Testing seven moments of three qubits

X, Y, Z are Pauli matrices. Does any state have these means?
  (a) ⟨X₂⟩ = 0.8, ⟨Z₂⟩ = 0.7, ⟨Z₃⟩ = −0.6, ⟨X₂Z₃⟩ = −0.4, ⟨Z₁X₃⟩ = −0.3, ⟨Z₁Y₂Y₃⟩ = −0.1, ⟨Z₁Z₂X₃⟩ = 0.1
  (b) ⟨X₂⟩ = 0.1, ⟨Z₂⟩ = 0.3, ⟨Z₃⟩ = 0.8, ⟨X₂Z₃⟩ = 0.1, ⟨Z₁X₃⟩ = −0.1, ⟨Z₁Y₂Y₃⟩ = 0.5, ⟨Z₁Z₂X₃⟩ = 0.1
  (c) ⟨X₂⟩ = −0.1, ⟨Z₂⟩ = 0.3, ⟨Z₃⟩ = 0.4, ⟨X₂Z₃⟩ = 0.8, ⟨Z₁X₃⟩ = 0, ⟨Z₁Y₂Y₃⟩ = −0.1, ⟨Z₁Z₂X₃⟩ = 0.3
  (d) ⟨X₂⟩ = 0.5, ⟨Z₂⟩ = −0.4, ⟨Z₃⟩ = 0.4, ⟨X₂Z₃⟩ = −0.6, ⟨Z₁X₃⟩ = −0.4, ⟨Z₁Y₂Y₃⟩ = −0.4, ⟨Z₁Z₂X₃⟩ = 0.7

(a) For A = x₁ + x₂·Z₂ + x₃·iY₂ + x₄·Z₁X₃ + x₅·iY₂Z₃ with real x, every state has ⟨A†A⟩ = xᵀMx ≥ 0. Here Mᵢⱼ is the real part of ⟨Oᵢ†Oⱼ⟩, for the operators O in A:
  M₁₁ = 1; M₁₂ = ⟨Z₂⟩; M₁₃ = 0; M₁₄ = ⟨Z₁X₃⟩; M₁₅ = 0
  M₂₂ = 1; M₂₃ = ⟨X₂⟩; M₂₄ = ⟨Z₁Z₂X₃⟩; M₂₅ = ⟨X₂Z₃⟩
  M₃₃ = 1; M₃₄ = 0; M₃₅ = ⟨Z₃⟩
  M₄₄ = 1; M₄₅ = ⟨Z₁Y₂Y₃⟩
  M₅₅ = 1
With the given numbers, M = [[1, 0.7, 0, −0.3, 0], [0.7, 1, 0.8, 0.1, −0.4], [0, 0.8, 1, 0, −0.6], [−0.3, 0.1, 0, 1, −0.1], [0, −0.4, −0.6, −0.1, 1]]. No principal 2 × 2 minor is negative. Completing squares,
  10xᵀMx = (2/5)(4x₂ + 5x₃ − 3x₅)² + (1/10)(10x₁ + 7x₂ − 3x₄)² + (1/160)(4x₂ − 5x₄ + 32x₅)² + (1/25440)(172x₂ + 477x₄)² − (815/318)x₂².

The squared forms are independent, so a negative coefficient makes xᵀMx negative for some x, and no state has these means. For example, A = 1 − 2Z₂ + 2iY₂ + Z₁X₃ demands 10 − 4⟨Z₂⟩ + 2⟨Z₁X₃⟩ − 8⟨X₂⟩ − 4⟨Z₁Z₂X₃⟩ ≥ 0, but 10 − 4·0.7 + 2·(−0.3) − 8·0.8 − 4·0.1 = −0.2.

(b) With the given numbers, M = [[1, 0.3, 0, −0.1, 0], [0.3, 1, 0.1, 0.1, 0.1], [0, 0.1, 1, 0, 0.8], [−0.1, 0.1, 0, 1, 0.5], [0, 0.1, 0.8, 0.5, 1]]. Completing squares,
  10xᵀMx = (1/10)(10x₁ + 3x₂ − x₄)² + (1/10)(x₂ + 10x₃ + 8x₅)² + (1/90)(x₂ + 25x₄ + 18x₅)² + (1/5985)(46x₂ + 133x₄)² + (2297/266)x₂².

No square has a negative coefficient, which proves nothing by itself. But the means are those of 3|↑↑↑⟩ − |↑↓↑⟩ − |↑↓↓⟩ − 2|↓↑↑⟩ − 2|↓↓↑⟩ − |↓↓↓⟩ (with Z = 1 on ↑), of squared norm 20.

(c) With the given numbers, M = [[1, 0.3, 0, 0, 0], [0.3, 1, −0.1, 0.3, 0.8], [0, −0.1, 1, 0, 0.4], [0, 0.3, 0, 1, −0.1], [0, 0.8, 0.4, −0.1, 1]]. Completing squares,
  10xᵀMx = (1/10)(10x₁ + 3x₂)² + (1/10)(−x₂ + 10x₃ + 4x₅)² + (1/10)(3x₂ + 10x₄ − x₅)² + (1/90)(27x₂ + 29x₅)² − (47/45)x₅².

No state has these means: A = 1 − 2Z₂ − iY₂ + Z₁X₃ + 2iY₂Z₃ demands 11 − 4⟨Z₂⟩ + 2⟨Z₁X₃⟩ + 4⟨X₂⟩ − 4⟨Z₁Z₂X₃⟩ − 8⟨X₂Z₃⟩ − 4⟨Z₃⟩ + 4⟨Z₁Y₂Y₃⟩ ≥ 0, but 11 − 4·0.3 + 4·(−0.1) − 4·0.3 − 8·0.8 − 4·0.4 + 4·(−0.1) = −0.2.

(d) With the given numbers, M = [[1, −0.4, 0, −0.4, 0], [−0.4, 1, 0.5, 0.7, −0.6], [0, 0.5, 1, 0, 0.4], [−0.4, 0.7, 0, 1, −0.4], [0, −0.6, 0.4, −0.4, 1]]. Completing squares,
  10xᵀMx = (2/5)(5x₁ − 2x₂ − 2x₄)² + (1/10)(5x₂ + 10x₃ + 4x₅)² + (2/105)(−20x₂ − 10x₄ + 21x₅)² + (1/71610)(167x₂ + 682x₄)² − (719/341)x₂².

No state has these means: A = 1 + 3Z₂ − 2iY₂ − Z₁X₃ + 2iY₂Z₃ demands 19 + 6⟨Z₂⟩ − 2⟨Z₁X₃⟩ − 12⟨X₂⟩ − 6⟨Z₁Z₂X₃⟩ + 12⟨X₂Z₃⟩ − 8⟨Z₃⟩ − 4⟨Z₁Y₂Y₃⟩ ≥ 0, but 19 + 6·(−0.4) − 2·(−0.4) − 12·0.5 − 6·0.7 + 12·(−0.6) − 8·0.4 − 4·(−0.4) = −1.6.